Ground state of 11 particles with the Coulomb repulsion 1/r on an open cylinder

11 identical classical particles lie on the cylinder ρ = 1, 0 ≤ z ≤ 1 (ρ is the distance from the z axis). Each of the 55 pairs adds v = 1/r, with r the straight-line distance. Enclose the lowest energy E₀ over all configurations.

Bounds are rounded outwards (lower ones down, upper ones up). Gaps come from the printed bounds.

The tangent in r² at r = 1.66 gives v ≥ 0.90361 − 0.10931r² (rounded outwards). All points lie in a ball of squared radius 1.25, so Σ_pairs r² ≤ 151.25, and E₀ ≥ 33.16. A regular 11-gon at ρ = 1 has the distances 0.563, 1.081, 1.511, 1.819, 1.98. Unrounded, they give v = 1.77, 0.925, 0.662, 0.550, 0.505, so E₀ ≤ 48.6.

The best of 600 numerical descents (point group Cs), with its particles grouped by place on the meridian, and with distances and energies from the unrounded positions:
particles | ρ | z | azimuths φ (°) | nearest r | Σv within
5 | 1 | 0 | 51 125 198 268 339 | 1.01 to 1.13 | 6.884
6 | 1 | 1 | 0 59 117 177 238 299 | 0.97 to 1.01 | 10.968
Pairs between rows add 19.269. The total, verified and rounded up, gives E₀ ≤ 37.121.

Let K(x, x′) = Σ_m K_m(s, s′) cos m(φ − φ′), s being the place on the meridian. If each K_m is a positive semidefinite form in a few functions of s, then Σ_ij K, with i = j included, is a sum of squares. Subtracting it and sharing the one-body terms among the pairs gives E₀ ≥ 55 min [v − 2K(x, x′) + W(x) + W(x′)] with W = −K(x, x)/10. With functions adapted to the trial configuration above, a semidefinite program picks K at sampled positions, and the minimum is then bounded rigorously on small cells that cover all positions. Its dual, the relaxed optimum, is a pair distribution that no configuration need have. The table gives its (uncertified) particle count and mean z in zones cut midway between the rows above. Gaps are relative to 11a|v′(a)| = 10.9, with a = 1.01 the median nearest distance.
functions for m = 0, 1, … | relaxed optimum | lower bound | gap | seconds
3 1 1 | 5.61 at ≈0, 5.39 at 1 | 34.27 | 26% | 3.0
3 2 2 1 1 | 5.52 at ≈0, 5.48 at 1 | 36.608 | 4.7% | 3.0
4 3 3 3 2 2 | 5.5 at ≈0, 5.5 at 1 | 36.982 | 1.3% | 3.3
6 4 4 4 4 3 3 2 2 | 5.5 at ≈0, 5.5 at 1 | 36.989 | 1.2% | 3.2
7 6 6 6 6 5 5 4 4 3 3 2 1 | 5.5 at ≈0, 5.5 at 1 | 36.994 | 1.2% | 3.4

A harmonic costs nothing on a thin ring where its own sum vanishes. On the trial's largest row, the unrounded angles give Σ_ij cos m(φ − φ′) = 0.01, 0.0002, 3×10⁻⁵, 0.0003, 0.21, 35.41, 0.39, 0.01, 0.0004, 8×10⁻⁷, 0.99, 33.69 for m = 1 to 12. Of the best kernel's gap of 0.127 (with shares from unrounded values), 74% is the trial's Σ_ij K, led by m = 0 (54%), m = 5 (12%) and m = 10 (5%). Passing from sampled positions to whole cells loses under 1%, and the rest is pairs above the minimum.

The number n of particles with z < 0.5 is 5 in the trial and 5.5 in the best kernel's relaxed optimum. Once n is fixed, pairs with two, one or no particles there can have separate minima. For n = 5 a new kernel gives 10 × 0.64585 + 30 × 0.654491 + 15 × 0.732878 ≥ 37.086. One more kernel is made for n = 0 to 4 together and one for n = 6 to 11 together (11 s in all), and each n takes the best bound from any kernel, the earlier ones included:
n | E, at least
0 to 2 | 39.596
3 | 38.861
4 | 37.909
5 to 6 | 37.086
7 | 37.570
8 to 11 | 38.084
Bounds above 37.121 rule out all but n = 5 and 6 for a ground state. In all, 37.086 ≤ E₀ ≤ 37.121, a gap of 0.32% against the tangent's 36%.